Confining the equilibrium size of ¹Σ⁺ in two electrons on charges 1, 1, 1 and 1/3 (line)

Two electrons move in the continuum around fixed point charges: X(1), X(2), X(3) and X(4) lie on a line in that order, with spacing R. In atomic units Ĥ = h₁ + h₂ + 1/r₁₂ + C/R, with h = −∇²/2 − 1/r_X(1) − 1/r_X(2) − 1/r_X(3) − (1/3)/r_X(4). Here C/R is the centres' exact repulsion, so C is (1/3)/1 + 2·1/1 + (1/3)/2 + 1/2 + (1/3)/3 ≈ 3.111. The point group is C∞v, of whose rotations about the z axis only multiples of 45° are used to sort the states. E(R) is the lowest level in ¹Σ⁺ (totally symmetric). Where is its minimum, with the shape held fixed?

Bounds are rounded outwards (lower ones down, upper ones up), C is rounded down in the bound for small R, and each chord's constant term comes from its rounded slope. Gaps and percentages come from the printed numbers, and the gaps are rounded up.

At each size, h is replaced by certified lower bounds on its levels, and 1/r₁₂ by the smaller (Q r₁₂ Q)⁻¹ on a set Q of orbital pairs. That is Bazley's lower bound on E, and it also gives a ρ below the next level. A normalized ψ of K correlated Gaussians gives the upper bound λ, with residual r = (Ĥ − λ)ψ. For a shift c that makes Ĥ + c positive, (Ĥ − E)(Ĥ − ρ)/(Ĥ + c) ≥ 0. This weighted form of Temple's inequality puts E within the gap μ(ρ + c)/(ρ − λ) of λ, for a certified μ ≥ ⟨r|(Ĥ + c)⁻¹|r⟩, rounded up far enough to cover the rounding of λ. An uncertified scan with a small basis locates the well and guides the choice of sizes. At R = 1.82, where ρ = −0.781 and c = 3.591:

K | λ | weighted gap
8 | −1.117 | 0.0507·2.81/0.336 ≤ 0.425
16 | −1.133 | 0.0154·2.81/0.352 ≤ 0.123
32 | −1.1387 | 0.00360·2.81/0.3577 ≤ 0.0283
64 | −1.14004 | 0.000523·2.81/0.35904 ≤ 0.00410
128 | −1.140222 | 5.53×10⁻⁵·2.81/0.359222 ≤ 0.000433
256 | −1.1402403 | 5.45×10⁻⁶·2.81/0.3592403 ≤ 0.0000427

The well's lowest upper bound is U = −1.1402403, at R = 1.82. Other sizes, each with its own c, can do with fewer Gaussians where they lie well above that:

R | Bazley | ρ | K | λ | weighted gap | best lower bound L | seconds
0.6 | −0.0551 | 1.236 | 8 | 0.010 | 0.0433·6.051/1.226 ≤ 0.214 | −0.0551 | 6.3
1.25 | −1.0912 | −0.490 | 64 | −1.06335 | 0.000409·3.322/0.57335 ≤ 0.00237 | −1.06572 | 10
1.63 | −1.1522 | −0.717 | 128 | −1.134697 | 5.13×10⁻⁵·2.875/0.417697 ≤ 0.000354 | −1.135051 | 14
1.76 | −1.1559 | −0.763 | 256 | −1.1397151 | 5.18×10⁻⁶·2.77/0.3767151 ≤ 0.0000381 | −1.1397532 | 43
1.8 | −1.1553 | −0.774 | 256 | −1.1401702 | 5.30×10⁻⁶·2.798/0.3661702 ≤ 0.0000405 | −1.1402107 | 43
1.82 | −1.1562 | −0.781 | 256 | −1.1402403 | 5.45×10⁻⁶·2.81/0.3592403 ≤ 0.0000427 | −1.1402830 | 54
1.85 | −1.1562 | −0.789 | 256 | −1.1401659 | 5.58×10⁻⁶·2.63/0.3511659 ≤ 0.0000418 | −1.1402077 | 43
1.895 | −1.1542 | −0.800 | 256 | −1.1396871 | 5.10×10⁻⁶·2.659/0.3396871 ≤ 0.0000400 | −1.1397271 | 45
2.05 | −1.1482 | −0.830 | 128 | −1.135329 | 6.06×10⁻⁵·2.553/0.305329 ≤ 0.000507 | −1.135836 | 15
2.55 | −1.1179 | −0.895 | 128 | −1.107131 | 6.63×10⁻⁵·2.585/0.212131 ≤ 0.000808 | −1.107939 | 15
4 | −1.0325 | −0.950 | 16 | −1.019 | 0.0160·2.413/0.069 ≤ 0.560 | −1.0325 | 7.6
7.5 | −0.9889 | −0.981 | 8 | −0.9825 | 0.00651·2.685/0.0015 ≤ 11.6529 | −0.9889 | 22
15 | −0.9956 | −0.994 | 8 | −0.9893 | no bound | −0.9956 | 21
28 | −0.9961 | −0.995 | 8 | −0.9927 | no bound | −0.9961 | 18
55 | −0.9982 | −0.998 | 8 | −0.9947 | no bound | −0.9982 | 16

Scaling lengths by R turns R²Ĥ into a kinetic energy plus R times a fixed potential, so R²E is concave and lies above its chords. Between sizes a and b, R²(E − U) is therefore at least its own chord less |U|(R − a)(b − R). Give each size with L > U the reach w = R√((L − U)/|U|), rounded down. By Cauchy–Schwarz, E stays above U between two sizes whose reaches add up to more than the step between them:

R | L − U | w | w + next w, against the step
0.6 | 1.0851403 | 0.585 | 0.904 > 0.65
1.25 | 0.0745203 | 0.319 | 0.428 > 0.38
1.63 | 0.0051893 | 0.109 | 0.1453 > 0.13
1.76 | 0.0004871 | 0.0363 | 0.04547 > 0.04
1.8 | 0.0000296 | 0.00917 | —
1.82 | −0.0000427 | no reach | —
1.85 | 0.0000326 | 0.00989 | 0.05009 > 0.045
1.895 | 0.0005132 | 0.0402 | 0.1672 > 0.155
2.05 | 0.0044043 | 0.127 | 0.556 > 0.5
2.55 | 0.0323013 | 0.429 | 1.649 > 1.45
4 | 0.1077403 | 1.22 | 3.95 > 3.5
7.5 | 0.1513403 | 2.73 | 8.07 > 7.5
15 | 0.1446403 | 5.34 | 15.29 > 13
28 | 0.1441403 | 9.95 | 29.35 > 27
55 | 0.1420403 | 19.4 | —

For small R, uniting the centres and dropping the electrons' repulsion (1s², charge 10/3) gives E ≥ −100/9 + 3.1111/R, which is at least −0.75 up to R = 0.3. Its reach there is 0.175, and 0.76 > 0.3 joins it to R = 0.6. For large R, the lowest level of h is above −0.5396 at R = 55 and never falls on stretching (Lieb and Simon), so from there on E ≥ −1.0792 > U. Over all R, then, E is lowest between R = 1.8 and 1.85 (±1.4%). The chords there, rounded down to R²E ≥ 3.7568841 − 4.1395371R and 3.8236983 − 4.1762482R, keep E above −1.140292 and −1.140326, so that minimum is in [−1.140326, −1.1402403]. E is at least −0.9889 at R = 7.5 and down to −0.9947 or less at 55, so a barrier separates the well from the latter size. Scaling a trial function of kinetic energy T from its own size a gives E(R) ≤ T(a/R)² + (λ − T)(a/R). That is weakest between R = 7.5 and 15, where T = 0.9947 and 0.9966, and keeps E below −0.87 all the way. So the barrier is between 0.1513403 and 0.270326 high. The minimum is between 0.1402403 and 0.140326 below separated centres with one 1s electron on a charge 1 and one 1s electron on another charge 1 (−1/2 − 1/2 = −1), a depth known to ±0.031%. Other ways of breaking up, or of changing shape, may lie lower. Bazley's bounds alone first exceed U at R = 1.25 and 2.55, going outwards.